A particle in a floor plan of twelve rectangles

· A B C · ·
D E F G H I
J K L · · ·

The columns are 1, 2, 1, 1, 2 and 2 wide, and the rows, from the top, 3, 2 and 2 high. Bound the lowest eigenvalue λ of the continuum −∇² in the lettered region, with ψ = 0 on its walls. Then bound the probabilities of some well-occupied rectangles.

Bounds, including those on probabilities, are rounded outwards (lower ones down, upper ones up). Gaps and the probabilities' ranges come from the printed bounds.

Enlarging the region lowers λ, so the enclosing 9×7 box gives λ ≥ π²(1/81 + 1/49) ≥ 0.3232. Rounding it into a disc of the same area 38 also lowers it (Faber–Krahn), so λ ≥ 2.4048²π/38 ≥ 0.4781. Along a wall-to-wall chord of length ℓ, the kinetic energy is at least π²/ℓ² per unit probability. Summed over the axis-parallel chords through a point, 1/ℓ² is 1/81 + 1/49 = 130/3969 in E and F; 1/81 + 1/25 = 106/2025 in G; 1/81 + 1/16 = 97/1296 in D; 1/49 + 1/16 = 65/784 in A, B, K and L; 1/25 + 1/16 = 41/400 in C; 1/16 + 1/16 = 1/8 in J; and no less in H and I. So λ ≥ 130π²/3969 ≥ 0.3232.

The inscribed 4×5 rectangle ABCEFG gives λ ≤ 41π²/400 ≤ 1.012. A better trial state mixes the normalized ground states of four rectangles, each extended by zero: u₁ on ABCEFG (4×5, level 1.012), u₂ on DEFJKL (4×4, level 1.234), u₃ on ABEFKL (3×7, level 1.299) and u₄ on DEFGHI (9×2, level 2.590). Where they overlap, (∫uᵢuⱼ, ∫∇uᵢ·∇uⱼ) is (0.180, −0.0960) for u₁u₂; (0.765, 0.627) for u₁u₃; (0.319, 0.166) for u₁u₄; (0.620, 0.508) for u₂u₃; (0.312, 0.231) for u₂u₄; (0.357, 0.116) for u₃u₄. These are rounded to the safe side, and ψ = 10u₁ + 6u₂ + u₃ + u₄ has ∫ψ² ≥ 193.178 and ∫|∇ψ|² ≤ 162.953, so λ ≤ 0.8436.

Hersch's method gives each shared edge its own number p, and adds p∫ψ² over that edge to the energy on one side and −p∫ψ² on the other, which changes nothing in total. Each rectangle then separates into intervals with these Robin coefficients at their ends (∞ at walls), and λ is at least the lowest rectangle's level. The table gives each interval's two coefficients and its ground state, with rounded constants and coordinates measured within the rectangle, and adds up the exact levels, each rounded down.

rectangle | x ends: ground state | y ends: ground state | level ≥
A | (∞, 0.04): sin(0.810x) | (−0.28, ∞): sin(0.227(3−y)) | 0.656 + 0.051 = 0.707
B | (−0.04, 0.71): cos(0.722x + 0.055) | (−0.12, ∞): sin(0.434(3−y)) | 0.520 + 0.188 = 0.708
C | (−0.71, ∞): sin(0.906(1−x)) | (−0.43, ∞): sinh(0.320(3−y)) | 0.821 − 0.103 = 0.718
D | (∞, −1.09): sinh(0.524x) | (0.43, ∞): sin(0.990(2−y)) | −0.275 + 0.980 = 0.705
E | (1.09, 0.16): sin(0.642x + 0.53) | (0.37, 0.28): cos(0.540y − 0.60) | 0.411 + 0.291 = 0.702
F | (−0.16, 0.71): cos(0.606x + 0.26) | (0.87, 0.12): cos(0.589y − 0.98) | 0.367 + 0.346 = 0.713
G | (−0.71, 1.32): sinh(0.522(1−x) + 0.42) | (∞, 0.43): sin(0.990y) | −0.273 + 0.980 = 0.707
H | (−1.32, 1.34): sinh(1.32(2−x) + 2.4) | (∞, ∞): sin(πy/2) | −1.743 + 2.467 = 0.724
I | (−1.34, ∞): sinh(1.33(2−x)) | (∞, ∞): sin(πy/2) | −1.761 + 2.467 = 0.706
J | (∞, −0.79): sin(0.777x) | (∞, −0.43): sin(0.320y) | 0.604 + 0.102 = 0.706
K | (0.79, 0.5): cos(0.720x − 0.83) | (∞, −0.37): sin(0.430y) | 0.517 + 0.185 = 0.702
L | (−0.5, ∞): sin(1.17(1−x)) | (∞, −0.87): sinh(0.803y) | 1.358 − 0.645 = 0.713

Hence λ ≥ 0.702, set by E and K. Subdividing tightens this. Each row below uses the optimal p on its grid for the lower bound, and Rayleigh–Ritz with piecewise biquadratic functions for the upper one. Graded parts grow as 1:3:5:… from both ends.

parts per side | numbers p | functions | lower | upper | gap/upper | time
1 | 15 | 31 | 0.707 | 0.771 | 8.3% | 9 ms
2 equal | 78 | 157 | 0.728 | 0.762 | 4.5% | 20 ms
4 equal | 348 | 697 | 0.742 | 0.759 | 2.2% | 40 ms
8 equal | 1464 | 2929 | 0.7505 | 0.7578 | 0.96% | 0.1 s
8 graded | 1464 | 2929 | 0.7534 | 0.7572 | 0.50% | 0.1 s
16 graded | 6000 | 12001 | 0.7559 | 0.7570 | 0.15% | 0.9 s

The certificate's 0.702 closes 80% of the gap between Faber–Krahn's 0.4781 and the upper bound 0.7570.

Add a potential ±v where the ground state has probability P. As a trial state it gives λ(±v) ≤ λ ± vP, so with λ ≤ 0.7570, Hersch's lower bounds on λ(+v) and λ(−v) confine P.

place | v | λ(+v) ≥ | λ(−v) ≥ | proved range of P | best trial state
E | 0.1 | 0.7882 | 0.7200 | 31.2% to 37.0% | 34.1%
A | 0.1 | 0.7714 | 0.7373 | 14.4% to 19.7% | 17.0%
F | 0.2 | 0.7852 | 0.7223 | 14.1% to 17.4% | 15.7%
B | 0.2 | 0.7785 | 0.7275 | 10.7% to 14.8% | 12.7%